Ising model on the honeycomb lattice, with J₁, J₂, J₃, J₄, J₅ and J₇

The infinite honeycomb lattice consists of the integer points (x, y) with x − y not divisible by 3, with metric R² = x² + xy + y². Each site has a spin σ = ±1, and H = Σ J σᵢσⱼ, counting each pair once, with couplings labelled by symmetry class.

class | R² | example | pairs per site
1 | 1 | (1,0) to (0,1) | 3/2
2 | 3 | (2,0) to (0,1) | 3
3 | 4 | (−1,0) to (1,0) | 3/2
4 | 7 | (−2,0) to (0,1) | 3
5 | 9 | (−2,0) to (1,0) | 3
7 | 13 | (4,0) to (0,1) | 3

Bound the ground-state energy per site, E₀, for (J₁, J₂, J₃, J₄, J₅, J₇) = (12, 11, 13, −7, −8, −12), (5, 1, 1, −1, 1, 1), (−3, 1, −1, 1, 1, −1) and (6, 3, −1, −2, 1, 1).

With spatial averages C = ⟨σᵢσⱼ⟩, the energy per site is E = (3/2)J₁C₁ + 3J₂C₂ + (3/2)J₃C₃ + 3J₄C₄ + 3J₅C₅ + 3J₇C₇. An inequality that holds in every state of a small cluster can be averaged over all the cluster's symmetry images. That makes it a linear constraint on these moments in any configuration, periodic or not. Below, a, b, c, … are the values on a cluster's sites, in order, and brackets give the classes of their pairs. Each step adds a constraint that the last optimum violates, and minimizes E again. The steps were picked from a wider search, with the final certificate known.

For (12, 11, 13, −7, −8, −12), E = 18C₁ + 33C₂ + (39/2)C₃ − 21C₄ − 24C₅ − 36C₇. Term by term, E ≥ −303/2 at the moments (C₁, C₂, C₃, C₄, C₅, C₇) = (−1, −1, −1, 1, 1, 1).
On the triangle a (−1,0), b (2,0), c (0,2) [bc in class 3; ac in 4; ab in 5], ⟨(b+c−a)²⟩ = 3 + 2C₃ − 2C₄ − 2C₅ ≥ 1, as the sum is odd, so L₁ = 1 + C₃ − C₄ − C₅ ≥ 0. It was −2 at the last optimum; now linear programming gives E ≥ −225/2 at (−1, −1, 1, 1, 1, 1).
On the triangle a (1,−1), b (4,0), c (0,1) [ac in 2; ab, bc in 7], (a−b+c)² ≥ 1 gives L₂ = 1 + C₂ − 2C₇ ≥ 0. It was −2; now E ≥ −153/2 at (−1, −1, 1, 1, 1, 0).
On (1,0), (2,0), (0,1) [ab, ac in 1; bc in 2], (a+b+c)² ≥ 1 gives L₃ = 1 + 2C₁ + C₂ ≥ 0. It was −2; now E ≥ −117/2 at (0, −1, 1, 1, 1, 0).
On (2,0), (0,1), (1,2) [all pairs in class 2], (a+b+c)² ≥ 1 gives L₄ = 1 + 3C₂ ≥ 0. It was −2; now E ≥ −109/2 at (−1/3, −1/3, 1, 1, 1, 1/3).
On (1,0), (4,0), (0,1) [ac in 1; ab in 5; bc in 7], (a−b+c)² ≥ 1 gives L₅ = 1 + C₁ − C₅ − C₇ ≥ 0. It was −2/3; now E ≥ −103/2 at (−1/3, −1/3, 1/3, 1, 1/3, 1/3).
On (1,0), (3,1), (0,2) [ac in 2; ab, bc in 4], (a−b+c)² ≥ 1 gives L₆ = 1 + C₂ − 2C₄ ≥ 0. It was −4/3; now E ≥ −101/2 at (−1/3, −1/3, −1/3, 1/3, 1/3, 1/3).
On a (1,0), b (4,0), c (0,1), d (3,1), e (1,2) [ac, bd in 1; ce, de in 2; ae in 3; ad, be in 4; ab, cd in 5; bc in 7], ⟨(a−b+c−d+e)²⟩ = 5 + 4C₁ + 2C₃ − 4C₄ − 4C₅ − 2C₇ ≥ 1, so L₇ = 2 + 2C₁ + C₃ − 2C₄ − 2C₅ − C₇ ≥ 0. It was −2/3; now E ≥ −99/2 at (−1/3, −1/3, −1, −1/3, 1/3, 1/3).
On a (1,−1), b (1,0), c (2,0), d (−1,1), e (0,2) [ab, bc in 1; ac, bd, be, de in 2; ad, ce in 3; ae, cd in 4], ⟨(a+b+c+d+e)²⟩ = 5 + 4C₁ + 8C₂ + 4C₃ + 4C₄ ≥ 1, so L₈ = 1 + C₁ + 2C₂ + C₃ + C₄ ≥ 0. It was −4/3; now E ≥ −91/2 at (−1/9, −1/3, −5/9, 1/3, 1/9, 1/3).
The certificate is E + 91/2 = 9L₁ + (57/4)L₂ + (17/4)L₄ + (15/2)L₇ + 3L₈, in which no term is negative. From above, a search of periodic cells suggests σ = −1 only where 7x − y ≡ 1, 2, 4, 5, 7, 8, 11, 22 mod 24 (16-site cell). Per cell 12 of 24, 32 of 48, 16 of 24, 24 of 48, 8 of 48 and 16 of 48 pairs are antiparallel, and the moments are (0, −1/3, −1/3, 0, 2/3, 1/3), so E₀ = −91/2.
Relative to the ordering energy (a uniformly random configuration’s energy minus this one’s), 91/2, the gap went 233%, 147%, 68%, 29%, 20%, 13%, 11%, 8.8%, 0, and dropping one constraint reopens it to 22% (L₁), 42% (L₂), 11% (L₄), 11% (L₇) or 8.8% (L₈). The simpler choice of σ = +1 only where x + y ≡ 0 mod 3 (6-site √3×√3 cell) has moments (1/9, −1/3, 1/9, 1/9, 1, 1/9), so the certificate's nonzero terms are L₂ = 4/9 and L₈ = 2/3, and it lies (57/4)·(4/9) + 3·(2/3) = 25/3 above the lower bound.

For (5, 1, 1, −1, 1, 1), E = (15/2)C₁ + 3C₂ + (3/2)C₃ − 3C₄ + 3C₅ + 3C₇. With L₁ to L₈, E ≥ −15 at (−1, 1, −1, 1, −1, −1).
On the sites of L₅, (a+b+c)² ≥ 1 gives L₉ = 1 + C₁ + C₅ + C₇ ≥ 0. It was −2; now E ≥ −42/5 at (−3/5, 1/5, −1, 3/5, −1, 3/5).
On (0,−1), (1,0), (2,0) [bc in 1; ab in 2; ac in 4], (b+c−a)² ≥ 1 gives L₁₀ = 1 + C₁ − C₂ − C₄ ≥ 0. It was −2/5; now E ≥ −33/4 at (−1/2, 0, −1, 1/2, −1, 1/2).
On (0,1), (3,1), (0,4) [all pairs in class 5], (a+b+c)² ≥ 1 gives L₁₁ = 1 + 3C₅ ≥ 0. It was −2; now E ≥ −8 at (−1/2, 0, −5/6, 1/2, −1/3, −1/6).
On (−1,0), (1,0), (2,0) [bc in 1; ab in 3; ac in 5], (a+b+c)² ≥ 1 gives L₁₂ = 1 + C₁ + C₃ + C₅ ≥ 0. It was −2/3; now E ≥ −15/2 at (−1/2, 0, −1/2, 1/2, 0, −1/2).
On a (1,0), b (2,0), c (0,1), d (2,1), e (0,2) [ab, ac, bd, ce in 1; ad, ae, bc, de in 2; be, cd in 3], ⟨(a+b+c+d+e)²⟩ = 5 + 8C₁ + 8C₂ + 4C₃ ≥ 1, so L₁₃ = 1 + 2C₁ + 2C₂ + C₃ ≥ 0. It was −1/2; now E ≥ −27/4 at (−1/2, 0, 0, 1/2, −1/3, −1/6).
On a (3,−2), b (0,−1), c (−1,0), d (2,1), e (1,2) [bc, de in 1; ab, ad in 4; ac, ae, bd, ce in a further class 6, with R² = 12; be, cd in 7], ⟨(b+c+d+e−a)²⟩ = 5 + 4C₁ − 4C₄ + 4C₇ ≥ 1, so L₁₄ = 1 + C₁ − C₄ + C₇ ≥ 0. It was −1/6; now E ≥ −19/3 at (−5/9, 1/9, −1/9, 1/3, −1/3, −1/9).
The certificate is E + 19/3 = (1/2)L₃ + (1/2)L₉ + (1/2)L₁₀ + (5/6)L₁₁ + (3/2)L₁₃ + (5/2)L₁₄. Take σ = −1 only at (−1,0), (1,0), (5,0), (0,1), (3,1), (5,1), (1,2), (0,5), (1,5), with periods (3,3), (−3,6) (18-site 3×3 cell). Per cell 21 of 27, 24 of 54, 15 of 27, 18 of 54, 36 of 54 and 30 of 54 pairs are antiparallel, which matches the optimum, so E₀ = −19/3.
Relative to the ordering energy, 19/3, the gap went 137%, 33%, 30%, 26%, 18%, 6.6%, 0, and dropping one constraint reopens it to 6.6% (L₃), 6.6% (L₁₁), 11% (L₁₃) or 6.6% (L₁₄). Dropping just L₉ or L₁₀ costs nothing. For general couplings the multipliers are (J₁ + 2J₂ − 4J₃ − 2J₇)/2 on L₃, (J₁ − 4J₂ + 2J₃ + 6J₄ + 4J₇)/2 on L₉, (J₁ − 4J₂ + 2J₃ − 2J₇)/2 on L₁₀, (4J₂ + 6J₅ − J₁ − 2J₃ − 6J₄ − 4J₇)/6 on L₁₁, 3J₃/2 on L₁₃ and (4J₂ + 2J₇ − J₁ − 2J₃ − 6J₄)/2 on L₁₄. Varying J₂ alone, the proof holds for 1/2 ≤ J₂ ≤ 5/4.

For (−3, 1, −1, 1, 1, −1), E = −(9/2)C₁ + 3C₂ − (3/2)C₃ + 3C₄ + 3C₅ − 3C₇. With L₁ to L₁₄, E ≥ −12 at (1, −1/3, 1, −1, −1/3, 1/3).
On the sites of L₅, (a+b−c)² ≥ 1 gives L₁₅ = 1 − C₁ + C₅ − C₇ ≥ 0. It was −2/3; now E ≥ −10 at (1, −1/3, 1, −1, −1/3, −1/3).
On the sites of L₆, (a+b+c)² ≥ 1 gives L₁₆ = 1 + C₂ + 2C₄ ≥ 0. It was −4/3; now E ≥ −8 at (1, −1/3, 1, −1/3, −1/3, −1/3).
On the sites of L₃, (b+c−a)² ≥ 1 gives L₁₇ = 1 − 2C₁ + C₂ ≥ 0. It was −4/3; now E ≥ −7 at (1/3, −1/3, 1, −1/3, −1/3, 1/3).
On the sites of L₁₂, (a−b+c)² ≥ 1 gives L₁₈ = 1 − C₁ − C₃ + C₅ ≥ 0. It was −2/3; now E ≥ −6 at (1, 1, 1, −1, 1, 1).
On the sites of L₁₄, ⟨(a+b−c+d−e)²⟩ = 5 − 4C₁ + 4C₄ − 4C₇ ≥ 1, so L₁₉ = 1 − C₁ + C₄ − C₇ ≥ 0. It was −2, but (1/3, −1/3, 1/3, −1/3, −1/3, 1/3) still reaches −6.
On a (−1,0), b (1,0), c (2,0), d (0,1), e (2,1) [bc, bd, ce in 1; ad, be, cd in 2; ab, de in 3; ac in 5; ae in 7], ⟨(a−b+c+d−e)²⟩ = 5 − 6C₁ + 6C₂ − 4C₃ + 2C₅ − 2C₇ ≥ 1, so L₂₀ = 2 − 3C₁ + 3C₂ − 2C₃ + C₅ − C₇ ≥ 0. It was −4/3; now E ≥ −5 at (1/3, −1/3, −1/3, −1/3, −1/3, 1/3).
On a (1,−1), b (1,0), c (2,0), d (4,0), e (0,1) [ab, bc, be in 1; ac, ae, ce in 2; cd in 3; bd in 5; ad, de in 7], ⟨(a−b+c−d+e)²⟩ = 5 − 6C₁ + 6C₂ − 2C₃ + 2C₅ − 4C₇ ≥ 1, so L₂₁ = 2 − 3C₁ + 3C₂ − C₃ + C₅ − 2C₇ ≥ 0. It was −2/3; now E ≥ −44/9 at (13/27, −1/27, 1/27, −13/27, −1/3, 1/27).
The certificate is E + 44/9 = (13/18)L₁₁ + (1/2)L₁₆ + 2L₁₉ + (2/3)L₂₀ + (1/6)L₂₁. Take σ = +1 only at (0,−1), (1,−1), (−1,0), (1,0), (−1,1), (0,1), (2,1), (1,2), with periods (3,3), (−3,6) (18-site 3×3 cell). Per cell 10 of 27, 28 of 54, 10 of 27, 40 of 54, 36 of 54 and 20 of 54 pairs are antiparallel, and the moments are (7/27, −1/27, 7/27, −13/27, −1/3, 7/27), so E₀ = −44/9.
Relative to the ordering energy, 44/9, the gap went 145%, 105%, 64%, 43%, 23%, 23%, 2.3%, 0, and dropping one constraint reopens it to 7.4% (L₁₁), 11% (L₁₆), 23% (L₁₉), 2.3% (L₂₀) or 2.3% (L₂₁). The simpler choice of σ = +1 only where 4x − y ≡ 1, 2, 5, 7, 10, 11 mod 21 (14-site √7×√7 cell) has moments (3/7, −1/7, −1/7, −3/7, −1/7, 1/7), so the certificate's nonzero terms are L₁₁ = 4/7 and L₂₀ = 2/7, and it lies (13/18)·(4/7) + (2/3)·(2/7) = 38/63 above the lower bound.

For (6, 3, −1, −2, 1, 1), E = 9C₁ + 9C₂ − (3/2)C₃ − 6C₄ + 3C₅ + 3C₇. With L₁ to L₂₁, E ≥ −23/2 at (−1/3, −1/3, 1, 1/3, −1/3, −1/3).
On (−1,0), (1,0), (0,2) [bc in 2; ab in 3; ac in 4], (b+c−a)² ≥ 1 gives L₂₂ = 1 + C₂ − C₃ − C₄ ≥ 0. It was −2/3; now E ≥ −21/2 at (−1/3, −1/3, 1/3, 1/3, −1/3, −1/3).
On the sites of L₂₁, ⟨(a+b+c+d+e)²⟩ = 5 + 6C₁ + 6C₂ + 2C₃ + 2C₅ + 4C₇ ≥ 1, so L₂₃ = 2 + 3C₁ + 3C₂ + C₃ + C₅ + 2C₇ ≥ 0. It was −2/3; now E ≥ −79/8 at (−5/12, −1/6, 5/12, 5/12, −1/3, −1/6).
On a (1,−1), b (−1,0), c (1,0), d (2,0), e (0,2) [ac, cd in 1; ab, ad, ce in 2; bc, de in 3; ae, be in 4; bd in 5], ⟨(a+b+c+d−e)²⟩ = 5 + 4C₁ + 2C₂ − 4C₄ + 2C₅ ≥ 1, so L₂₄ = 2 + 2C₁ + C₂ − 2C₄ + C₅ ≥ 0. It was −1/6; now E ≥ −135/14 at (−3/7, −1/7, 11/21, 1/3, −1/3, −5/21).
On a (−2,0), b (−1,0), c (1,0), d (0,1), e (0,2) [ab, cd, de in 1; bd, ce in 2; bc in 3; ad, be in 4; ac in 5; ae in 6], ⟨(c+d+e−a−b)²⟩ = 5 + 6C₁ − 2C₃ − 4C₄ − 2C₅ − 2C₆ ≥ 1, so 2 + 3C₁ − C₃ − 2C₄ − C₅ − C₆ ≥ 0. On a (0,−1), b (−2,0), c (1,0), d (−2,2), e (0,2) [ab, ac, ce in 2; bd, de in 3; ad, cd in 4; ae, bc in 5; be in 6], ⟨(a+b+c−d+e)²⟩ = 5 + 6C₂ − 4C₃ − 4C₄ + 4C₅ + 2C₆ ≥ 1, so 2 + 3C₂ − 2C₃ − 2C₄ + 2C₅ + C₆ ≥ 0. Adding these two cancels C₆ and leaves L₂₅ = 4 + 3C₁ + 3C₂ − 3C₃ − 4C₄ + C₅ ≥ 0. It was −20/21; now E ≥ −123/14 at (−3/7, −1/7, 1/7, 3/7, −1/7, −1/7).
The certificate is E + 123/14 = (3/7)L₆ + (3/14)L₁₃ + (3/2)L₂₃ + (3/7)L₂₄ + (15/14)L₂₅. Take σ = −1 only where 4x − y ≡ 1, 2, 4, 8, 11, 14, 16 mod 21 (14-site √7×√7 cell). Per cell 15 of 21, 24 of 42, 9 of 21, 12 of 42, 24 of 42 and 24 of 42 pairs are antiparallel, which matches the optimum, so E₀ = −123/14.
Relative to the ordering energy, 123/14, the gap went 31%, 20%, 12%, 9.8%, 0, and dropping one constraint reopens it to 3.0% (L₆), 0.54% (L₁₃), 12% (L₂₃), 1.3% (L₂₄) or 9.8% (L₂₅). The simpler choice of σ = −1 only where 4x − y ≡ 1, 2, 4, 11 mod 12 (8-site cell) has moments (−1/3, −1/3, 1/3, 1/3, 1/3, −1/3), so the certificate's nonzero term is L₂₄ = 2/3, and it lies (3/7)·(2/3) = 2/7 above the lower bound.

The searches whose results were kept took 0.3 s, with candidate clusters and inequalities already listed.